Model of an ion on its second red and first blue sidebands: seventh level of a sector

A doublet (σz = ±1, σ₊ = σ₋† = |↑⟩⟨↓|) couples to an untruncated oscillator a. In units of a's quantum,
H = a†a + 1.5σz + 0.2(a²σ₊ + a†²σ₋) + (a†σ₊ + aσ₋).
Enclose the seventh-lowest eigenvalue E among the states that H connects to |1,↓⟩ (one quantum).

Bounds are rounded outwards (lower ones down, upper ones up). Gaps come from the printed numbers.

a²σ₊ annihilates |1,↓⟩, and a†σ₊ and a†²σ₋ alternately generate |1,↓⟩, |2,↑⟩, |4,↓⟩, |5,↑⟩, |7,↓⟩, …. In this chain d(n) = ⟨n|H|n⟩ and β(n) = ⟨n−1|H|n⟩², counting sites from 0.
|3j+1,↓⟩: d(2j) = (3j+1) − 1.5 = 3j − 0.5, β(2j) = 0.04(3j+1)(3j).
|3j+2,↑⟩: d(2j+1) = (3j+2) + 1.5 = 3j + 3.5, β(2j+1) = 3j+2.
Thus d = −0.5, 3.5, 2.5, 6.5, 5.5, 9.5, 8.5, 12.5, … and β = 0, 2, 0.48, 5, 1.68, 8, 3.6, 11, ….

For any weight q > 0, a link can lower the energy by at most qψ(n)² + (β/q)ψ(n−1)², by a completed square. So H ≥ diag R, with R(n) = d(n) − q(n) − β(n+1)/q(n+1) and q(0) = 0. For the tail, q(2j) = 0.16(3j+1) and q(2j+1) = 0.32(3j+2) give, for n ≥ 1,
R(2j) = 3j − 0.5 − 0.16(3j+1) − 3.125 = 2.52j − 3.785,
R(2j+1) = 3j + 3.5 − 0.32(3j+2) − 0.25(3j+3) = 1.29j + 2.11.
Beyond site 15, R(n) ≥ R(17) = 12.43 ≥ x = 8.379, so there the pivots of H − x, eliminated inwards by p(n) = d(n) − x − β(n+1)/p(n+1), are at least q(n). From q(16) = 4, rounding down:
p(15): 16.121 − 24/4 → 10.121
p(14): 12.121 − 23/10.121 → 9.848
p(13): 13.121 − 18.48/9.848 → 11.244
p(12): 9.121 − 20/11.244 → 7.342
p(11): 10.121 − 13.68/7.342 → 8.257
p(10): 6.121 − 17/8.257 → 4.062
p(9): 7.121 − 9.6/4.062 → 4.757
p(8): 3.121 − 14/4.757 → 0.177
p(7): 4.121 − 6.24/0.177 → −31.134
p(6): 0.121 + 11/31.134 → 0.474
p(5): 1.121 − 3.6/0.474 → −6.474
p(4): −2.879 + 8/6.474 → −1.644
p(3): −1.879 + 1.68/1.644 → −0.858
p(2): −5.879 + 5/0.858 → −0.052
p(1): −4.879 + 0.48/0.052 → 4.351
p(0): −8.879 − 2/4.351 → −9.339
With six negative pivots, Sylvester's law of inertia allows at most six levels below x, so E ≥ 8.379.

Cutting the chain after site 15 can only raise each level (Ritz). At x = 8.382, rounding up:
p(15): 16.118 → 16.118
p(14): 12.118 − 23/16.118 → 10.692
p(13): 13.118 − 18.48/10.692 → 11.39
p(12): 9.118 − 20/11.39 → 7.363
p(11): 10.118 − 13.68/7.363 → 8.261
p(10): 6.118 − 17/8.261 → 4.061
p(9): 7.118 − 9.6/4.061 → 4.755
p(8): 3.118 − 14/4.755 → 0.174
p(7): 4.118 − 6.24/0.174 → −31.744
p(6): 0.118 + 11/31.744 → 0.465
p(5): 1.118 − 3.6/0.465 → −6.623
p(4): −2.882 + 8/6.623 → −1.674
p(3): −1.882 + 1.68/1.674 → −0.878
p(2): −5.882 + 5/0.878 → −0.187
p(1): −4.882 + 0.48/0.187 → −2.315
p(0): −8.882 + 2/2.315 → −8.018
Seven are negative, so E < 8.382.

Likewise, with more digits and enough sites to converge, for levels 1 to 8:
level | uncoupled | lower | upper
1 | −0.5 | −0.9660 | −0.9659
2 | 2.5 | 1.2877 | 1.2878
3 | 3.5 | 3.5583 | 3.5584
4 | 5.5 | 4.1210 | 4.1211
5 | 6.5 | 5.9275 | 5.9276
6 | 8.5 | 7.7320 | 7.7321
7 | 9.5 | 8.3803 | 8.3804
8 | 11.5 | 10.5805 | 10.5806
Levels 3 and 4 stay at least 0.562 apart.

Levels 6 to 8 have the mean spacing D ≈ 1.42. Each row is a separate certificate, whose pivots keep more digits than the worked ones.
last site kept | lower (pivots) | upper (chain cut there) | gap/D | time
6 | 5.98 (tail) | 11.89 | 4.2 | 5 ms
8 | 7.27 (tail) | 10.19 | 2.1 | 4 ms
10 | 8.21 | 8.56 | 0.25 | 4 ms
12 | 8.366 | 8.391 | 0.018 | 4 ms
15 | 8.38025 | 8.38044 | 1.3e-4 | 5 ms
18 | 8.380396465 | 8.380396551 | 6.1e-8 | 5 ms
(tail): set by the least R further out.

The uncertified eigenvector's largest weights are 33% on |13,↓⟩, 21% on |14,↑⟩ and 15% on |10,↓⟩, with ⟨a†a⟩ ≈ 12.2 and ⟨σz⟩ ≈ −0.343.